First stop band for sound in a laminate of three layers

Longitudinal waves cross an infinite laminate of period 1, obeying −(p u′)′ = λ w u with λ = (2πν)². Its layers have thicknesses d = 0.2, 0.2 and 0.6, moduli p = 50, 4 and 2, and densities w = 2, 8 and 1.5. Bound the frequencies ν₁ and ν₂ at the edges of the first gap.

Bounds are rounded outwards (lower ones down, upper ones up). Percentages come from the printed numbers, and those after “at least” are rounded down.

The edges are the two lowest antiperiodic eigenvalues λⱼ = 1/xⱼ, and by Hadamard's theorem the period's transfer matrix has (2 + tr T)/4 = Π(1 − λxⱼ). A layer with r = d/p, m = wd and φ² = λrm multiplies (u, pu′) by [[cos φ, r sin φ/φ], [−λm sin φ/φ, cos φ]]. The running product T is a power series with exact rational coefficients, shown here cut short and rounded:

through layer | r | m | T₁₁ | T₁₂ | T₂₁ | T₂₂
1 | 0.004 | 0.4 | 1 − 0.0008λ + 1.0667×10⁻⁷λ² | 0.004 − 1.0667×10⁻⁶λ | −0.4λ + 0.00010667λ² | 1 − 0.0008λ + 1.0667×10⁻⁷λ²
2 | 0.05 | 1.6 | 1 − 0.0608λ + 0.00057077λ² | 0.054 − 0.00086773λ | −2λ + 0.03872λ² | 1 − 0.0472λ + 0.00038581λ²
3 | 0.3 | 0.9 | 1 − 0.7958λ + 0.050432λ² | 0.354 − 0.035818λ | −2.9λ + 0.40394λ² | 1 − 0.2308λ + 0.012763λ²

The full, unrounded product has
(2 + tr T)/4 ≈ 1 − 0.25665 λ + 0.0157989 λ² − 0.000383762 λ³ + 4.96904×10⁻⁶ λ⁴ − 3.98690×10⁻⁸ λ⁵ + …

The xⱼ are the Green's operator's eigenvalues, all positive, and Newton's identities give its traces sₙ = Σ xⱼⁿ:
s₁ = Σr Σm/4 = 0.354×2.9/4 = 0.25665
s₂ ≈ 0.25665 s₁ − 0.0157989 × 2 ≈ 0.0342714
s₃ ≈ 0.25665 s₂ − 0.0157989 s₁ + 0.000383762 × 3 ≈ 0.00589225
s₄ ≈ 0.25665 s₃ − 0.0157989 s₂ + 0.000383762 s₁ − 4.96904×10⁻⁶ × 4 ≈ 0.00104941
s₅ ≈ 0.25665 s₄ − 0.0157989 s₃ + 0.000383762 s₂ − 4.96904×10⁻⁶ s₁ + 3.98690×10⁻⁸ × 5 ≈ 0.000188316

Since x₁ ≤ s₁, ν₁ ≥ 0.314 (Lyapunov, Krein). The ratio sₙ/sₙ₋₁ bounds x₁ from below, being a weighted mean of the xⱼ. Likewise the roots of (s₃ − xs₂)(s₅ − xs₄) = (s₄ − xs₃)² are Ritz values, and bound x₁ and x₂ from below. From these s₂ to s₅, x² − 0.21704x + 0.0066956 ≈ 0, so x₁ ≥ 0.17980 and x₂ ≥ 0.0372. Each leaves less of s₅ for the other: x₁⁵ + x₂⁵ ≤ s₅, with x₂ ≤ x₁, gives x₁ ≤ 0.17987 and x₂ ≤ 0.0528. The exact traces confirm all four. Without rounding, in terms of ν = 1/(2π√x), and ending at other traces, against a true gap of about 0.4031 (uncertified, from the roots of 2 + tr T):

last trace | ν₁ | ν₂ | share of the gap proved
1 | ≥ 0.314 | ≥ 0.444 | none
2 | [0.369, 0.436] | ≥ 0.444 | 1.98%
3 | [0.3744, 0.3839] | ≥ 0.521 | 34.0%
4 | [0.3751, 0.3763] | [0.601, 1.109] | 55.7%
5 | [0.375273, 0.375334] | [0.698, 0.825] | 80.0%
6 | [0.3752837, 0.3752869] | [0.753, 0.788] | 93.7%
7 | [0.3752843, 0.3752846] | [0.7720, 0.7804] | 98.4%
8 | [0.3752844, 0.3752845] | [0.7769, 0.7789] | 99.6%
9 | [0.3752844, 0.3752845] | [0.77807, 0.77852] | 99.9%

Nine traces take 19 ms and forbid 0.3752845 < ν < 0.77807, a band 70% as wide as its central frequency. By their upper bounds, the two edges supply at least 70% and 16% of s₁, and 98% and 1.2% of s₃. The travel time is Σ√(rm) ≈ 0.04000 + 0.2828 + 0.5196, so Bragg's condition gives ν ≈ 0.594, inside the gap.